Contact forces on a line: energy bounds for AABBC with masses 1 : 1 : 3

Particles on a continuous line, at zero total momentum, have H = Σpᵢ²/2mᵢ − Σgᵢⱼ δ(xᵢ − xⱼ), with ħ = 1, masses m_A = 1, m_B = 1 and m_C = 3, and couplings g_AA = 1, g_AB = 3, g_AC = 1, g_BB = 1 and g_BC = 3. Like particles are bosons. Bound the bottom E of the spectrum of AABBC, and test its stability.

Bounds given as decimals are rounded outwards (lower ones down, upper ones up), and decimal values of ε down. Percentages come from the printed numbers.

Pairs. If the kinetic energy is shared out as Σaᵢⱼpᵢⱼ², with pᵢⱼ conjugate to xᵢ − xⱼ, each attractive pair contributes at least −g²/4a. With μ the reduced mass, the naive a = 1/(8μ) drops the pairs' overall motion, and Hall and Post's a = (mᵢ + mⱼ)/(2μΣm) does not. Their optimized version also mixes spectators' momenta into each pᵢⱼ (particles are numbered alphabetically). Percentages are gaps to the best upper bound, relative to its size.
The attractive pairs AA, AB, AC, BB and BC get a = (1/4, 1/4, 1/6, 1/4, 1/6) and E ≥ −1 + 4 × (−9) + 2 × (−3/2) − 1 + 2 × (−27/2) = −68 (129%), or a = (2/7, 2/7, 8/21, 2/7, 8/21) and E ≥ −7/8 + 4 × (−63/8) + 2 × (−21/32) − 7/8 + 2 × (−189/32) = −371/8 (56%). With p₁₂ = (p₁ − p₂)/2, p₁₃ = (p₁ − p₃)/2 − (2/21)(p₂ + p₅) − (1/42)p₄, p₁₅ = (p₁ − p₅)/2 − (7/36)(p₂ + p₃ + p₄), p₃₄ = (p₃ − p₄)/2 and p₃₅ = (p₃ − p₅)/2 − (3/28)(p₁ + p₂) − (3/14)p₄, the shares can be a = (0.1816, 0.4813, 0.1412, 0.1476, 0.4075), rounded down, and E ≥ −36.36 (22%).

Orderings. Cut space into the orderings of the particles, and split each contact's g into shares y and y′ for the two orderings that meet there. In one ordering, give the particles numbers u that step up by y from left to right. Completing the squares |∂ᵢΨ + 2mᵢuᵢΨ|², with Σmu shifted to 0, absorbs those shares and leaves the energy ε = −2[Σmu² − (Σmu)²/Σm], so E ≥ min ε. One choice is y = g/2. Another is Barta's, 2mᵢuᵢ = −∂ᵢ ln ψ for ψ = exp(−Σκᵢⱼ|xᵢ − xⱼ|) with κ = μg, and then ε is ψ's local energy. Mirror images are counted together.
Here κ = 1/2 (AA), 3/2 (AB), 3/4 (AC), 1/2 (BB) and 9/4 (BC).
ordering | ε for y = g/2 | 2mu from ψ | its ε
AABBC | −241/7 | −17/4, −13/4, 1/4, 5/4, 6 | −169/8
AABCB | −276/7 | −17/4, −13/4, 1/4, 3/2, 23/4 | −125/4
AACBB | −97/7 | −17/4, −13/4, −3, 19/4, 23/4 | −349/8
ABABC | −495/7 | −17/4, −11/4, −1/4, 5/4, 6 | −157/8
ABACB | −222/7 | −17/4, −11/4, −1/4, 3/2, 23/4 | −119/4
ABBAC | −209/7 | −17/4, −11/4, −7/4, 11/4, 6 | −193/8
ABBCA | −178/7 | −17/4, −11/4, −7/4, 9/2, 17/4 | −107/4
ABCAB | −209/7 | −17/4, −11/4, 0, 5/4, 23/4 | −241/8
ABCBA | −45 | −17/4, −11/4, 0, 11/4, 17/4 | −205/8
ACABB | −110/7 | −17/4, −9/2, −7/4, 19/4, 23/4 | −167/4
ACBAB | −300/7 | −17/4, −9/2, 7/4, 5/4, 23/4 | −125/4
BAABC | −341/7 | −23/4, −5/4, −1/4, 5/4, 6 | −193/8
BAACB | −124/7 | −23/4, −5/4, −1/4, 3/2, 23/4 | −137/4
BABAC | −339/7 | −23/4, −5/4, −7/4, 11/4, 6 | −229/8
BACAB | −17 | −23/4, −5/4, 0, 5/4, 23/4 | −277/8
BBAAC | −19 | −23/4, −19/4, 7/4, 11/4, 6 | −313/8
Halving is limited by ABABC, where u = (0, 3/2, 3, 9/2, 6) and E ≥ −2[279/2 − 27²/7] = −495/7 (138%). Barta's choice is limited by AACBB, and gives E ≥ −349/8 (47%).

Best shares. Maximizing min ε, with y + y′ ≥ g at each contact, is a convex problem, whose solution is rounded here. The last column compares its multipliers with the orderings' probabilities in the best one-term trial state, each rounded so that they add up to 1.
ordering | y | ε | probability
AABBC | 0.5, 1.78, 0.5, 0.97 | −30.00 | 0.051 / 0.062
AABCB | 0.5, 1.48, 0.73, 2.03 | −30.02 | 0.081 / 0.078
AACBB | 0.5, 0.98, 2.27, 0.5 | −30.06 | 0.077 / 0.062
ABABC | 1.08, 1.22, 0.82, 0.84 | −29.95 | 0.052 / 0.065
ABACB | 0.89, 1.52, 0.38, 2.16 | −29.99 | 0.081 / 0.082
ABBAC | 1.25, 0.5, 2.18, −0.18 | −30.09 | 0.049 / 0.057
ABBCA | 1.24, 0.5, 1.65, 1.18 | −30.14 | 0.084 / 0.086
ABCAB | 0.85, 1.53, 0.62, 1.97 | −30.06 | 0.091 / 0.089
ABCBA | 1.03, 1.35, 1.35, 1.03 | −29.95 | 0.052 / 0.053
ACABB | 1.08, 0.02, 2.64, 0.5 | −29.99 | 0.065 / 0.053
ACBAB | 1.15, 1.47, 0.36, 1.76 | −30.03 | 0.077 / 0.072
BAABC | 1.92, 0.5, 1.05, 0.74 | −30.15 | 0.047 / 0.054
BAACB | 2.11, 0.5, 0.47, 2.26 | −30.06 | 0.070 / 0.068
BABAC | 1.75, 0.39, 1.95, −0.15 | −29.88 | 0.045 / 0.047
BACAB | 2.15, 0.53, 0.53, 2.15 | −29.86 | 0.039 / 0.037
BBAAC | 0.5, 2.61, 0.5, −0.08 | −30.05 | 0.039 / 0.035
So E ≥ −30.15, and with six decimals in y, E ≥ −30.03 (0.98%, 0.1 s).

Upper bounds. The state exp(−Σ c × gap between neighbours) is continuous if each rate c depends only on the two groups that the gap separates, and an ordering then has weight Π1/c, as does its mirror image.
Barta's ψ has c = 17/4 (A|ABBC), 23/4 (B|AABC), 6 (C|AABB), 15/2 (AA|BBC), 7 (AB|ABC), 35/4 (AC|ABB), 21/2 (BB|AAC) and 29/4 (BC|AAB), and the weighted mean of its ε gives E ≤ −29.31. Rates (4.5, 5.4, 6.8, 7.6, 7.2, 8.9, 9.7, 7.8) give −29.64, and a sum of six such terms gives −29.74 (10 s).

Result. The same method bounds the fragments, whose energies are the break-up thresholds. For the whole cluster, −30.03 ≤ E ≤ −29.74. The thresholds obey E(ABBC) ≥ −17.73, E(AABB) ≥ −14.16, E(AABC) ≥ −13.36 and E(ABC) + E(AB) ≥ −9.83, and the rest are no lower than the last, so AABBC is stable by at least 12.